A lower bound worked in full for phosphinine (C₅H₅P), (4e, 4o)

The model geometry is planar C2v, with these bond lengths in Å: C1–C2, C1–C5 1.39; C2–C3, C4–C5 1.38; C3–P, C4–P 1.73; C1–H1 1.08; C2–H2, C5–H5 1.08; C3–H3, C4–H4 1.08. Angles: C5–C1–C2 122°, C3–C2–C1 123°, H2–C2–C1 118°, H3–C3–C2 118°. H is the Coulomb Hamiltonian of 4 electrons in the 4 natural orbitals of a ¹A₁ CASSCF/6-31G solution, with 23 inner orbitals (13 a₁, 2 b₁, 8 b₂) kept full.

Orbitals (C2v labels; main atomic weights):
1 (a₂): π(C2–C3, C4–C5); C3/C4 2p 52%, C2/C5 2p 48%
2 (b₁): π(C–P); P 3p 52%, C3/C4 2p 35%
3 (b₁): π*(C–P); P 3p 46%, C3/C4 2p 39%
4 (a₂): π*(C2–C3, C4–C5); C2/C5 2p 51%, C3/C4 2p 48%

With E_pq = Σ_σ a†_pσ a_qσ, and leaving out the constant energy of the nuclei and inner orbitals, H = Σ h_pq E_pq + ½ Σ (pq|rs)(E_pq E_rs − δ_qr E_ps). The integrals below, rounded to whole millihartrees (mEh), define this finite model, whose lower bounds say nothing about the continuum. Those not related to them by permutation symmetry are zero.
h₁₁ = −1153, h₂₂ = −1128, h₃₃ = −907, h₄₄ = −872, h₁₄ = −48, h₂₃ = −13
(11|11) = 318, (22|22) = 309, (33|33) = 313, (44|44) = 323, (11|22) = 257, (11|33) = 266, (11|44) = 316, (22|33) = 306, (22|44) = 258, (33|44) = 267
(12|12) = 34, (13|13) = 51, (14|14) = 76, (23|23) = 74, (24|24) = 44, (34|34) = 38
(11|14) = 2, (11|23) = 41, (12|13) = 38, (12|24) = 35, (12|34) = 33, (13|24) = 44, (13|34) = 40, (14|22) = 41, (14|33) = 43, (14|44) = −1, (22|23) = −29, (23|33) = −22, (23|44) = 41, (24|34) = 37

Enclose its lowest singlet energy E by a trial state and a certificate short enough to check.

Energy bounds are rounded outwards (lower ones down, upper ones up), and floors on eigenvalues and the certificate's constant are rounded down. Gaps come from the printed energies.

The determinant Φ with occupations |2200⟩ has E₀ = 2h₁₁ + 2h₂₂ + (11|11) + (22|22) + 4(11|22) − 2(12|12) = −2975. These orthogonal functions have its spin:
E₃₁E₄₂Φ, with squared norm 4 and coupling to Φ 4(13|24) = 176
E₃₂²Φ/2, with coupling to Φ (23|23) = 74, lies −2h₂₂ + 2h₃₃ − (22|22) + (33|33) − 4(11|22) + 4(11|33) + 2(12|12) − 2(13|13) = 448 above it
E₄₁²Φ/2, with coupling to Φ (14|14) = 76
E₃₁²Φ/2, with coupling to Φ (13|13) = 51
E₃₁²E₄₂²Φ/4, with coupling to Φ 0
On Φ and these, H − E₀ has the lower triangle [0; 176, 2276; 74, −66, 448; 76, −66, 0, 551; 51, 110, 34, 38, 603; 0, 176, 76, 74, 44, 1045]. The coefficients 1, −0.08, −0.16, −0.14, −0.05, 0.04 give E ≤ −2975 − 42.5217/1.0749 ≤ −3014.55. Full CI, which is numerically exact, gives E ≤ −3017.098, so the correlation energy E₀ − E is 42.098 mEh.

On 4 electrons, H is a sum over pairs of K = (h + h′)/3 + v, where h and h′ act on the pair's two electrons and v is their repulsion. A singlet has on average 3 singlet and 3 triplet pairs. Each costs at least K's lowest eigenvalue for its spin (the D condition). The normalized pair 11 has 2×(−1153)/3 + 318 = −450.7, and 12 has (−1153 − 1128)/3 + 257 ± 34. Here are K's blocks, as rounded lower triangles, each with a floor on its eigenvalues that was proved by exact elimination.
Singlet 11, 14, 22, 23, 33, 44: [−450.7; −19.8, −283.0; 34.0, 49.5, −443.0; 53.7, 77.0, −47.1, −298.3; 51.0, 56.6, 74.0, −37.2, −291.7; 76.0, −24.0, 44.0, 52.3, 38.0, −258.3] ≥ −529.3
Singlet 12, 13, 24, 34: [−469.3; 74.7, −369.7; 60.0, 33.0, −364.7; 44.0, 67.0, 73.7, −288.0] ≥ −519.7
Triplet 12, 13, 24, 34: [−537.3; −1.3, −471.7; 10.0, 33.0, −452.7; 44.0, 13.0, −0.3, −364.0] ≥ −549.8
Triplet 14, 23: [−435.0; −11.0, −446.3] ≥ −453.1
So E ≥ −3×529.3 − 3×549.8 = −3237.3, a gap of 523% of the correlation energy.

Holes give the Q condition. The full shell has the Fock elements F₁₁ = −1153 + 318 + 2×257 − 34 + 2×266 − 51 + 2×316 − 76 = 682, F₂₂ = −1128 + 309 + 2×257 − 34 + 2×306 − 74 + 2×258 − 44 = 671, F₃₃ = −907 + 313 + 2×266 − 51 + 2×306 − 74 + 2×267 − 38 = 921, F₄₄ = −872 + 323 + 2×316 − 76 + 2×258 − 44 + 2×267 − 38 = 975, F₁₄ = 46 and F₂₃ = 25, and the energy tr(h + F) = −811. Its 4 holes have −F for h and the same repulsion, and form 3 singlet and 3 triplet pairs.
Singlet 11, 14, 22, 23, 33, 44: [−136.7; −18.9, −160.3; 34.0, 49.5, −138.3; 53.7, 77.0, −52.8, −150.7; 51.0, 56.6, 74.0, −42.9, −301.0; 76.0, −23.1, 44.0, 52.3, 38.0, −327.0] ≥ −400.6
Singlet 12, 13, 24, 34: [−160.0; 70.7, −217.3; 60.7, 33.0, −246.7; 44.0, 67.7, 69.7, −327.0] ≥ −380.1
Triplet 12, 13, 24, 34: [−228.0; −5.3, −319.3; 9.3, 33.0, −334.7; 44.0, 12.3, −4.3, −403.0] ≥ −417.0
Triplet 14, 23: [−312.3; −11.0, −298.7] ≥ −318.5
So E ≥ −811 − 3×400.6 − 3×417.0 = −3263.8, a gap of 586%.

Subtracting squares first does better. Let γ_pq = ⟨E_pq⟩ and Γ_pq,rs = Σ_στ ⟨a†_pσ a†_qτ a_sτ a_rσ⟩ = Γ_qp,sr = Γ_rs,pq in a real state, so that ⟨H⟩ = Σ h_pq γ_pq + ½ Σ (pr|qs) Γ_pq,rs. ‖B‖² is ⟨B†B⟩ summed over any spin components, P†_pq = a†_p↑a†_q↓ + a†_q↑a†_p↓ (one term if p = q), and σ_pq = a†_p σ a_q with Pauli's matrices.
s₁ = ‖P†₁₁ + 0.94P†₂₂ + 0.24P†₃₃ + 0.2P†₄₄‖² = 1.9812 − γ₁₁ − 0.8836γ₂₂ − 0.0576γ₃₃ − 0.04γ₄₄ + 0.5Γ₁₁,₁₁ + 0.4418Γ₂₂,₂₂ + 0.0288Γ₃₃,₃₃ + 0.02Γ₄₄,₄₄ + 0.94Γ₁₁,₂₂ + 0.24Γ₁₁,₃₃ + 0.2Γ₁₁,₄₄ + 0.2256Γ₂₂,₃₃ + 0.188Γ₂₂,₄₄ + 0.048Γ₃₃,₄₄
s₂ = ‖P†₁₂ + 0.69P†₁₃ + 0.62P†₂₄ + 0.11P†₃₄‖² = 3.7452 − 1.4761γ₁₁ − 1.3844γ₂₂ − 0.4882γ₃₃ − 0.3965γ₄₄ − 1.3918γ₁₄ − 1.5164γ₂₃ + Γ₁₂,₁₂ + Γ₁₂,₂₁ + 0.4761Γ₁₃,₁₃ + 0.4761Γ₁₃,₃₁ + 0.3844Γ₂₄,₂₄ + 0.3844Γ₂₄,₄₂ + 0.0121Γ₃₄,₃₄ + 0.0121Γ₃₄,₄₃ + 1.38Γ₁₂,₁₃ + 1.24Γ₁₂,₂₄ + 1.38Γ₁₂,₃₁ + 0.22Γ₁₂,₃₄ + 1.24Γ₁₂,₄₂ + 0.22Γ₁₂,₄₃ + 0.8556Γ₁₃,₂₄ + 0.1518Γ₁₃,₃₄ + 0.8556Γ₁₃,₄₂ + 0.1518Γ₁₃,₄₃ + 0.1364Γ₂₄,₃₄ + 0.1364Γ₂₄,₄₃
s₃ = ‖−0.52E₄₄ − 0.51E₁₁ − 0.2E₂₃ + 1‖² = 1 − 0.7599γ₁₁ + 0.04γ₃₃ − 0.7696γ₄₄ − 0.4γ₂₃ + 0.2601Γ₁₁,₁₁ + 0.5304Γ₁₄,₁₄ + 0.04Γ₂₃,₃₂ + 0.2704Γ₄₄,₄₄ + 0.204Γ₁₂,₁₃ + 0.208Γ₂₄,₃₄
s₄ = ‖E₁₃ + 0.96E₂₄ + 0.26E₃₁ + 0.24E₄₂‖² = 0.0676γ₁₁ + 0.0576γ₂₂ + γ₃₃ + 0.9216γ₄₄ + 1.0676Γ₁₃,₃₁ + 0.9792Γ₂₄,₄₂ + 0.52Γ₁₁,₃₃ + 0.9792Γ₁₂,₃₄ + 2.0448Γ₁₄,₃₂ + 0.4608Γ₂₂,₄₄
s₅ = ‖E₁₄ − 0.9E₂₃ − 0.23E₃₂ + 0.22E₄₁‖² = 0.0484γ₁₁ + 0.0529γ₂₂ + 0.81γ₃₃ + γ₄₄ + 1.0484Γ₁₄,₄₁ + 0.8629Γ₂₃,₃₂ + 0.44Γ₁₁,₄₄ − 0.856Γ₁₂,₄₃ − 1.9012Γ₁₃,₄₂ + 0.414Γ₂₂,₃₃
s₆ = ‖P†₁₄ + 0.69P†₂₂ − 0.12P†₁₁‖² = 2.4905 − 1.0144γ₁₁ − 0.4761γ₂₂ − γ₄₄ + 0.24γ₁₄ + 0.0072Γ₁₁,₁₁ + Γ₁₄,₁₄ + Γ₁₄,₄₁ + 0.23805Γ₂₂,₂₂ − 0.24Γ₁₁,₁₄ − 0.0828Γ₁₁,₂₂ + 1.38Γ₁₄,₂₂
s₇ = ‖P†₂₃ + 0.66P†₁₁ − 0.46P†₂₂ + 0.08P†₄₄‖² = 2.6536 − 0.4356γ₁₁ − 1.2116γ₂₂ − γ₃₃ − 0.0064γ₄₄ + 0.92γ₂₃ + 0.2178Γ₁₁,₁₁ + 0.1058Γ₂₂,₂₂ + Γ₂₃,₂₃ + Γ₂₃,₃₂ + 0.0032Γ₄₄,₄₄ − 0.3036Γ₁₁,₂₂ + 1.32Γ₁₁,₂₃ + 0.0528Γ₁₁,₄₄ − 0.92Γ₂₂,₂₃ − 0.0368Γ₂₂,₄₄ + 0.16Γ₂₃,₄₄
s₈ = ‖σ₁₄ + 0.93σ₂₃ − 0.25σ₃₂ − 0.23σ₄₁‖² = 0.1587γ₁₁ + 0.1875γ₂₂ + 2.5947γ₃₃ + 3γ₄₄ − 2.1058Γ₁₄,₁₄ − 1.0529Γ₁₄,₄₁ − 1.8548Γ₂₃,₂₃ − 0.9274Γ₂₃,₃₂ + 1.38Γ₁₁,₄₄ + 1.8556Γ₁₂,₃₄ + 0.9278Γ₁₂,₄₃ − 3.95Γ₁₃,₂₄ − 1.975Γ₁₃,₄₂ + 1.395Γ₂₂,₃₃
s₉ = ‖σ₃₄ − 0.85σ₂₁ − 0.82σ₁₂ + 0.73σ₄₃‖² = 2.1675γ₁₁ + 2.0172γ₂₂ + 1.5987γ₃₃ + 3γ₄₄ − 2.7898Γ₁₂,₁₂ − 1.3949Γ₁₂,₂₁ − 3.0658Γ₃₄,₃₄ − 1.5329Γ₃₄,₄₃ − 4.182Γ₁₁,₂₂ + 2.8972Γ₁₃,₂₄ + 5.7944Γ₁₃,₄₂ + 2.881Γ₁₄,₂₃ + 5.762Γ₁₄,₃₂ − 4.38Γ₃₃,₄₄
s₁₀ = ‖E₁₂ + 0.74E₃₄ + 0.47E₄₃‖² = γ₂₂ + 0.2209γ₃₃ + 0.5476γ₄₄ + Γ₁₂,₂₁ + 0.7685Γ₃₄,₄₃ + 0.94Γ₁₃,₂₄ + 1.48Γ₁₄,₂₃ + 0.6956Γ₃₃,₄₄

In ⟨H⟩ − 74s₁ − 49s₂ − 87.8s₃ − 38s₄ − 44s₅ − 38.8s₆ − 51s₇ − 12.9s₈ − 5s₉ − 21.8s₁₀, these coefficients change:
constant: −1.9812×74 − 3.7452×49 − 87.8 − 2.4905×38.8 − 2.6536×51 ≥ −649.89
γ₁₁: −1153 + 74 + 1.4761×49 + 0.7599×87.8 − 0.0676×38 − 0.0484×44 + 1.0144×38.8 + 0.4356×51 − 0.1587×12.9 − 2.1675×5 ≈ −895.96
γ₂₂: −1128 + 0.8836×74 + 1.3844×49 − 0.0576×38 − 0.0529×44 + 0.4761×38.8 + 1.2116×51 − 0.1875×12.9 − 2.0172×5 − 21.8 ≈ −953.33
γ₃₃: −907 + 0.0576×74 + 0.4882×49 − 0.04×87.8 − 38 − 0.81×44 + 51 − 2.5947×12.9 − 1.5987×5 − 0.2209×21.8 ≈ −951.25
γ₄₄: −872 + 0.04×74 + 0.3965×49 + 0.7696×87.8 − 0.9216×38 − 44 + 38.8 + 0.0064×51 − 3×12.9 − 3×5 − 0.5476×21.8 ≈ −887.57
γ₁₄: −96 + 1.3918×49 − 0.24×38.8 ≈ −37.11
γ₂₃: −26 + 1.5164×49 + 0.4×87.8 − 0.92×51 ≈ 36.5
Γ₁₁,₁₁: 159 − 0.5×74 − 0.2601×87.8 − 0.0072×38.8 − 0.2178×51 ≈ 87.78
Γ₁₂,₁₂: 257 − 49 + 2.7898×5 ≈ 221.95
Γ₁₂,₂₁: 34 − 49 + 1.3949×5 − 21.8 ≈ −29.83
Γ₁₃,₁₃: 266 − 0.4761×49 ≈ 242.67
Γ₁₃,₃₁: 51 − 0.4761×49 − 1.0676×38 ≈ −12.9
Γ₁₄,₁₄: 316 − 0.5304×87.8 − 38.8 + 2.1058×12.9 ≈ 257.8
Γ₁₄,₄₁: 76 − 1.0484×44 − 38.8 + 1.0529×12.9 ≈ 4.65
Γ₂₂,₂₂: 154.5 − 0.4418×74 − 0.23805×38.8 − 0.1058×51 ≈ 107.17
Γ₂₃,₂₃: 306 − 51 + 1.8548×12.9 ≈ 278.93
Γ₂₃,₃₂: 74 − 0.04×87.8 − 0.8629×44 − 51 + 0.9274×12.9 ≈ −6.52
Γ₂₄,₂₄: 258 − 0.3844×49 ≈ 239.16
Γ₂₄,₄₂: 44 − 0.3844×49 − 0.9792×38 ≈ −12.05
Γ₃₃,₃₃: 156.5 − 0.0288×74 ≈ 154.37
Γ₃₄,₃₄: 267 − 0.0121×49 + 3.0658×5 ≈ 281.74
Γ₃₄,₄₃: 38 − 0.0121×49 + 1.5329×5 − 0.7685×21.8 ≈ 28.32
Γ₄₄,₄₄: 161.5 − 0.02×74 − 0.2704×87.8 − 0.0032×51 ≈ 136.12
Γ₁₁,₁₄: 4 + 0.24×38.8 ≈ 13.31
Γ₁₁,₂₂: 34 − 0.94×74 + 0.0828×38.8 + 0.3036×51 + 4.182×5 ≈ 4.05
Γ₁₁,₂₃: 76 − 1.32×51 = 8.68
Γ₁₁,₃₃: 51 − 0.24×74 − 0.52×38 = 13.48
Γ₁₁,₄₄: 76 − 0.2×74 − 0.44×44 − 0.0528×51 − 1.38×12.9 ≈ 21.35
Γ₁₂,₁₃: 82 − 1.38×49 − 0.204×87.8 ≈ −3.53
Γ₁₂,₂₄: 70 − 1.24×49 = 9.24
Γ₁₂,₃₁: 76 − 1.38×49 = 8.38
Γ₁₂,₃₄: 88 − 0.22×49 − 0.9792×38 − 1.8556×12.9 ≈ 16.07
Γ₁₂,₄₂: 82 − 1.24×49 = 21.24
Γ₁₂,₄₃: −0.22×49 + 0.856×44 − 0.9278×12.9 ≈ 14.92
Γ₁₃,₂₄: 66 − 0.8556×49 + 3.95×12.9 − 2.8972×5 − 0.94×21.8 ≈ 40.05
Γ₁₃,₃₄: 80 − 0.1518×49 ≈ 72.56
Γ₁₃,₄₂: −0.8556×49 + 1.9012×44 + 1.975×12.9 − 5.7944×5 ≈ 38.23
Γ₁₃,₄₃: 86 − 0.1518×49 ≈ 78.56
Γ₁₄,₂₂: 70 − 1.38×38.8 ≈ 16.46
Γ₁₄,₂₃: 66 − 2.881×5 − 1.48×21.8 ≈ 19.33
Γ₁₄,₃₂: 88 − 2.0448×38 − 5.762×5 ≈ −18.51
Γ₂₂,₂₃: −58 + 0.92×51 = −11.08
Γ₂₂,₃₃: 74 − 0.2256×74 − 0.414×44 − 1.395×12.9 ≈ 21.09
Γ₂₂,₄₄: 44 − 0.188×74 − 0.4608×38 + 0.0368×51 ≈ 14.45
Γ₂₃,₄₄: 74 − 0.16×51 = 65.84
Γ₂₄,₃₄: 82 − 0.1364×49 − 0.208×87.8 ≈ 57.05
Γ₂₄,₄₃: 74 − 0.1364×49 ≈ 67.32
Γ₃₃,₄₄: 38 − 0.048×74 + 4.38×5 − 0.6956×21.8 ≈ 41.18
Sharing each, unrounded, among its equal moments gives new integrals, and a new K.
Singlet 11, 14, 22, 23, 33, 44: [−421.76; 0.67, −332.06; 4.05, 11.64, −421.21; 6.14, 0.41, 0.77, −362.45; 13.48, 56.57, 21.09, −22.51, −325.43; 21.35, −10.16, 14.45, 46.56, 41.18, −319.48] ≥ −426.54
Singlet 12, 13, 24, 34: [−424.31; 8.51, −385.96; 9.05, 39.14, −386.52; 15.49, 69.38, 68.27, −302.89] ≥ −426.47
Triplet 12, 13, 24, 34: [−364.66; 0.13, −360.17; 0.19, 0.91, −362.43; 0.58, 3.19, 0.95, −359.52] ≥ −364.75
Triplet 14, 23: [−341.37; 18.92, −349.42] ≥ −364.74
So E ≥ −649.89 − 3×426.54 − 3×364.75 = −3023.76, a gap of 16%, and with the short trial state −3023.76 ≤ E ≤ −3014.55.

What each square buys, with the weights optimized afresh each time:
square | E ≥ with those up to it | E ≥ with all but it
s₁ | −3185.6 | −3102.6
s₂ | −3149.4 | −3102.3
s₃ | −3125.3 | −3038.5
s₄ | −3099.3 | −3071.7
s₅ | −3081.5 | −3061.5
s₆ | −3071.8 | −3049.9
s₇ | −3053.3 | −3057.5
s₈ | −3046.9 | −3036.0
s₉ | −3040.6 | −3043.3
s₁₀ | −3022.7 | −3040.6

A semidefinite program over all squares of aa, a†a† and a†a (DQG) certifies −3019.40 (a gap of 5.5%, in 0.05 s). Adding T1 and T2′, the sums of two squares of cubic operators whose three-electron terms cancel, gives −3017.104 (a gap of 0.014%, in 0.2 s).